Sturmian bounds for H₆⁵⁺ as an uneven chain

Nuclei 1–6, each of charge 1, are fixed on the z axis at 0, 0.6, 1.2, 2.1, 3 and 3.6. An electron in ℝ³, at distances r₁, …, r₆ from them, has H = −½Δ − 1/r₁ − … − 1/r₆ in atomic units. We enclose its ground energy E.

Bounds are rounded outwards (lower ones down, upper ones up), and the ratios Mv/v up for E's lower bound and down for its upper one. Gaps and percentages of −E come from the printed bounds.

The point group is C∞v, and no two sites are equivalent. The table gives the distances Rᵢⱼ, the potential of the other charges Zⱼ, and ⟨H⟩ (rounded up) in each nucleus's own 1s orbital. Distances, overlaps and matrices are shown rounded, but used unrounded.
site | to 1 | to 2 | to 3 | to 4 | to 5 | to 6 | Σ Zⱼ/Rᵢⱼ | 1s energy
1 | 0 | 0.6 | 1.2 | 2.1 | 3 | 3.6 | 3.59 | −3.09
2 | 0.6 | 0 | 0.6 | 1.5 | 2.4 | 3 | 4.75 | −3.54
3 | 1.2 | 0.6 | 0 | 0.9 | 1.8 | 2.4 | 4.58 | −3.71
4 | 2.1 | 1.5 | 0.9 | 0 | 0.9 | 1.5 | 4.03 | −3.64
5 | 3 | 2.4 | 1.8 | 0.9 | 0 | 0.6 | 4.08 | −3.37
6 | 3.6 | 3 | 2.4 | 1.5 | 0.6 | 0 | 3.36 | −2.95
Site 3 gives E ≤ −3.71, and merging all 6 units of charge gives E ≥ −18.

In the inner product of −½Δ + k²/2, k/rᵢ = Σₙ Pᵢₙ/n, where Pᵢₙ projects on the n² Sturmians of shell n about site i (hydrogen orbitals, all with exponent k). So H ≥ −k²/2 exactly when K = Σ ZᵢPᵢₙ/n is at most k (Birman–Schwinger). Past shell N, replacing 1/n by 1/(N+1) raises K and gives a lower bound on E, while replacing it by 0 gives an upper bound. As Σₙ Pᵢₙ = 1, either leaves a finite matrix.

For N = 1, K ≤ 3 + ½Σ ZᵢPᵢ₁, and that sum's nonzero eigenvalues are those of Mᵢⱼ = S(Rᵢⱼ)Zⱼ, with the overlap S(R) = (1+kR)e^(−kR). For a positive v, the top one lies between the least and greatest (Mv)ᵢ/vᵢ (Collatz–Wielandt). At k = 3.8, S(0.6) = 0.335, S(0.9) = 0.145, S(1.2) = 0.058, S(1.5) = 0.022, S(1.8) = 0.0084, S(2.1) = 0.0031, S(2.4) = 0.0011 and the rest are under 0.0005. Here are M and a v:
M | 1 | 2 | 3 | 4 | 5 | 6 | v | Mv/v
1 | 1 | 0.335 | 0.058 | 0.003 | <0.001 | <0.001 | 6 | 1.517
2 | 0.335 | 1 | 0.335 | 0.022 | 0.001 | <0.001 | 8 | 1.554
3 | 0.058 | 0.335 | 1 | 0.145 | 0.008 | 0.001 | 7 | 1.498
4 | 0.003 | 0.022 | 0.145 | 1 | 0.145 | 0.022 | 3 | 1.515
5 | <0.001 | 0.001 | 0.008 | 0.145 | 1 | 0.335 | 2 | 1.587
6 | <0.001 | <0.001 | 0.001 | 0.022 | 0.335 | 1 | 2 | 1.374
So K ≤ 3 + 1.587/2 ≤ 3.8, and E ≥ −7.22.
For the upper bound, K ≥ Σ ZᵢPᵢ₁. At k = 2.2, S(0.6) = 0.620, S(0.9) = 0.411, S(1.2) = 0.260, S(1.5) = 0.159, S(1.8) = 0.095, S(2.1) = 0.055, S(2.4) = 0.032, S(3) = 0.010 and S(3.6) = 0.0032. Here are M and a v:
M | 1 | 2 | 3 | 4 | 5 | 6 | v | Mv/v
1 | 1 | 0.620 | 0.260 | 0.055 | 0.010 | 0.003 | 24 | 2.224
2 | 0.620 | 1 | 0.620 | 0.159 | 0.032 | 0.010 | 32 | 2.201
3 | 0.260 | 0.620 | 1 | 0.411 | 0.095 | 0.032 | 31 | 2.214
4 | 0.055 | 0.159 | 0.411 | 1 | 0.411 | 0.159 | 23 | 2.244
5 | 0.010 | 0.032 | 0.095 | 0.411 | 1 | 0.620 | 18 | 2.206
6 | 0.003 | 0.010 | 0.032 | 0.159 | 0.620 | 1 | 13 | 2.246
So K reaches 2.201 ≥ 2.2, and E ≤ −2.42.

More shells, with k tuned, give these bounds in interval arithmetic. Only functions invariant under C∞v are needed, as the ground state is positive.
N | functions | tail 6/(N+1) | lower | upper | gap/(−E) | time
1 | 6 | 3 | −7.10 | −2.44 | 103% | 20 ms
2 | 18 | 2 | −5.29 | −3.28 | 44% | 20 ms
3 | 36 | 3/2 | −4.81 | −3.90 | 20% | 20 ms
4 | 60 | 6/5 | −4.64 | −4.21 | 9.5% | 30 ms
6 | 126 | 6/7 | −4.56 | −4.45 | 2.4% | 30 ms
8 | 216 | 2/3 | −4.538 | −4.501 | 0.82% | 50 ms
12 | 468 | 6/13 | −4.5307 | −4.5215 | 0.20% | 0.2 s
16 | 816 | 6/17 | −4.5291 | −4.5254 | 0.082% | 0.5 s
20 | 1260 | 2/7 | −4.5286 | −4.5266 | 0.044% | 1.4 s
From N = 12 to 20 the gap falls like N^−3.0. The upper bound passes site 3's −3.71 by N = 3. An uncertified Ritz calculation in 294 Gaussians gives −4.5278.

A cut only misprices the weight beyond it. Here, uncertified, are the N = 20 trial state's weights ⟨Pᵢₙ⟩ in percent, the Gaussians' ⟨1/rᵢ⟩ = −∂E/∂Zᵢ, and the same derivative of the N = 2 lower bound.
site | n=1 | 2 | 3 | 4 | 5 | 6 | 7 | n>7 | ⟨1/rᵢ⟩ | at N=2
1 | 15.2 | 29.4 | 27.0 | 14.4 | 6.8 | 3.2 | 1.5 | 2.5 | 0.903 | 1.51
2 | 45.0 | 29.0 | 15.2 | 5.3 | 2.9 | 1.0 | 0.5 | 1.1 | 1.35 | 2.11
3 | 55.5 | 28.7 | 11.9 | 1.2 | 1.7 | 0.2 | 0.2 | 0.6 | 1.50 | 1.82
4 | 29.1 | 29.3 | 25.7 | 8.3 | 4.1 | 1.2 | 0.7 | 1.6 | 1.12 | 1.10
5 | 9.0 | 14.0 | 22.5 | 22.3 | 15.5 | 6.9 | 3.5 | 6.3 | 0.693 | 0.923
6 | 2.5 | 7.1 | 13.5 | 19.8 | 21.4 | 15.0 | 7.6 | 13.1 | 0.497 | 0.883
So ⟨−½Δ⟩ ≈ −4.528 + 0.903 + 1.35 + 1.50 + 1.12 + 0.693 + 0.497 ≈ 1.5. Cutting only some sites from 16 shells to 2 drops the lower bound from −4.530 to −4.807 for {6} (6.1% of −E), −4.711 for {5} (4.0%), −4.624 for {1} (2.1%), −4.577 for {4} (1.0%), −4.567 for {2} (0.82%) and −4.544 for {3} (0.31%).

Multiplying every length by t, at N = 16, with the nuclear repulsion U ≥ 12.19/t:
t | E | gap/(−E) | E + U at least
0.25 | [−10.1113, −10.1096] | 0.017% | 38.6
0.5 | [−6.9999, −6.9977] | 0.031% | 17.3
0.75 | [−5.4592, −5.4563] | 0.053% | 10.7
1 | [−4.5291, −4.5254] | 0.082% | 7.66
1.25 | [−3.9026, −3.8979] | 0.12% | 5.84
1.5 | [−3.4497, −3.4438] | 0.17% | 4.67
2 | [−2.8341, −2.8254] | 0.31% | 3.26
E rises with t (Lieb–Simon), so each row's lower bound holds out to the next, starting from −18 at t = 0. That keeps E + U above hydrogen's −0.5 for all t ≤ 2.